A lower bound from overlapping impurity models for an acyclic C₁₃H₁₅ non-Kekulé triradical in the Hubbard model

The molecule is C₁₃H₁₅, with the SMILES [CH2]C=C(C=C)C([CH2])=C(C=C)C([CH2])=C. Its 13 carbons, numbered in that order, have one π orbital each, and the 12 bonds are 1–2–3–4–5, 6–7, 8–9–10, 11–12, 3–6, 6–8, 8–11 and 11–13. The Hamiltonian is H = −t Σ hᵢⱼ + U Σ nᵢ↑nᵢ↓, where hᵢⱼ = Σσ (c†ᵢσ cⱼσ + h.c.) hops along a bond. Here t = 1 and U = 2, so energies are in units of t.

We bound E₀, the lowest energy of this finite lattice model with 13 π electrons, by writing H as small impurity models plus free electrons.

Bounds are rounded outwards (lower ones down, upper ones up). Gaps and their percentages come from the printed numbers.

The Hückel levels are ±2.274, ±1.820, ±1.232, ±1 (twice) and 0 (three times), so 13 free electrons leave an open shell, with three in the three orbitals at 0. The best determinant found, with Sᶻ = 3/2, gives −9.080 and a matrix-product state of bond dimension 320 gives E₀ ≤ −9.774. The difference, 0.694, serves as the correlation energy.

Let P be the spin-summed density matrix of free electrons at a temperature τ. For τ = 0.3, the best of seven tried for single atoms, the chemical potential is 0.00 and the occupations, each rounded from its full value, are over 1.99 (×2), 1.97, 1.93 (×2), 1.00 (×3), 0.07 (×2), 0.03 and under 0.01 (×2). In P, atom i is tied to just one other orbital, its bath fᵢ ∝ Σ Pᵢⱼcⱼ over j ≠ i. Since 2n↑n↓ = (n − 1)² + (n − 1), we take from H, for each atom, the two-orbital piece (nᵢ − 1)² − vΣσ(c†ᵢσfᵢσ + h.c.), with fᵢ normalized. What remains has no interaction, and the lowest energies of all the parts add up to a lower bound, although the fᵢ overlap. A piece's lowest energy is 0.5 − √(0.25 + 4v²). Below, fᵢ is row i of 100P, rounded and without its smallest entries, for the first of the equivalent atoms; v is tuned; and the slack is the piece's mean in the symmetry-averaged trial state less its bound.

atoms | fᵢ ∝ | v | energy ≥ | slack
1, 5 | 78c₂ − 15c₄ − 12c₆ + 3c₉ | 0.29 | −0.2658 | 0.078
2, 4 | 78c₁ + 51c₃ − 15c₅ − 12c₇ − 7c₈ + 3c₁₀ | 0.68 | −0.9490 | 0.042
3 | 51c₂ + 51c₄ + 44c₆ − 7c₉ − 5c₁₁ | 0.38 | −0.4098 | 0.144
6 | 68c₇ + 46c₈ + 44c₃ − 13c₁₀ − 12c₁ − 12c₅ − 9c₁₂ − 9c₁₃ | 0.73 | −1.0433 | 0.055
7 | 68c₆ − 13c₉ − 12c₂ − 12c₄ − 9c₁₁ | 0.26 | −0.2214 | 0.104
8 | 53c₉ + 46c₆ + 42c₁₁ − 7c₂ − 7c₄ | 0.36 | −0.3766 | 0.148
9 | 77c₁₀ + 53c₈ − 13c₇ − 11c₁₂ − 11c₁₃ − 7c₃ + 3c₁ + 3c₅ | 0.63 | −0.8556 | 0.041
10 | 77c₉ − 13c₆ − 11c₁₁ + 3c₂ + 3c₄ | 0.3 | −0.2811 | 0.080
11 | 62c₁₂ + 62c₁₃ + 42c₈ − 11c₁₀ − 9c₇ − 5c₃ | 1 | −1.5616 | 0.068
12, 13 | 62c₁₁ − 11c₉ − 9c₆ | 0.21 | −0.1530 | 0.104

The 13 pieces add up to at least −7.485. H's one-body matrix less theirs has eigenvalues e = ±1.093, ±0.601, ±0.081, ±0.004, ±0.002 and 0 (three times), and the remainder is Σ e(n − 1) over those orbitals. With 13 electrons Σ e(n − 1) is at least −3.562, so E₀ ≥ −3.562 − 7.485 = −11.047. The 13 pieces' slacks add up to 1.088, which is 85% of the 1.273 between this and the upper bound.

With P unrounded, τ sets how far the baths reach. A piece can also be a bond with its baths (orthogonalized to it and each other), any one-body terms and tuned shares of U. Each bound is found and verified in about 0.3 s for atoms and 1.6 s for bonds, and gaps are shares of the correlation energy.

τ | neighbours' share of Σ Pᵢⱼ², i ≠ j | E₀ ≥ from 13 atoms | gap | E₀ ≥ from 12 bonds | gap
0.1 | 94% | −11.028 | 181% | −10.241 | 67%
0.2 | 95% | −11.025 | 180% | −10.237 | 67%
0.3 | 95% | −11.018 | 179% | −10.216 | 64%
0.5 | 97% | −11.032 | 181% | −10.161 | 56%
0.7 | 99% | −11.095 | 190% | −10.132 | 52%
1 | 99% | −11.208 | 207% | −10.162 | 56%
2 | 99.9% | −11.393 | 233% | −10.280 | 73%

At τ = 0.7, the 15 connected triples with their baths (up to six orbitals, 52 s) give E₀ ≥ −9.936, a gap of 23%. Without baths, the bounds and gaps are −14.652 (703%) for atoms, −12.792 (435%) for bonds, −11.354 (228%) for triples and −10.507 (106%) for connected sets of four. At best, −9.936 ≤ E₀ ≤ −9.774. At other U, the best of those temperatures give:

U | best determinant | E₀ ≤ | τ | E₀ ≥ from atoms | gap | τ | E₀ ≥ from bonds | gap
0.5 | −13.192 | −13.244 | 0.1 | −13.654 | 788% | 0.5 | −13.342 | 188%
1 | −11.760 | −11.962 | 0.2 | −12.707 | 369% | 0.7 | −12.159 | 98%
4 | −5.550 | −6.736 | 0.7 | −8.473 | 146% | 1 | −7.243 | 43%
8 | −2.941 | −3.868 | 2 | −5.408 | 166% | 2 | −4.295 | 46%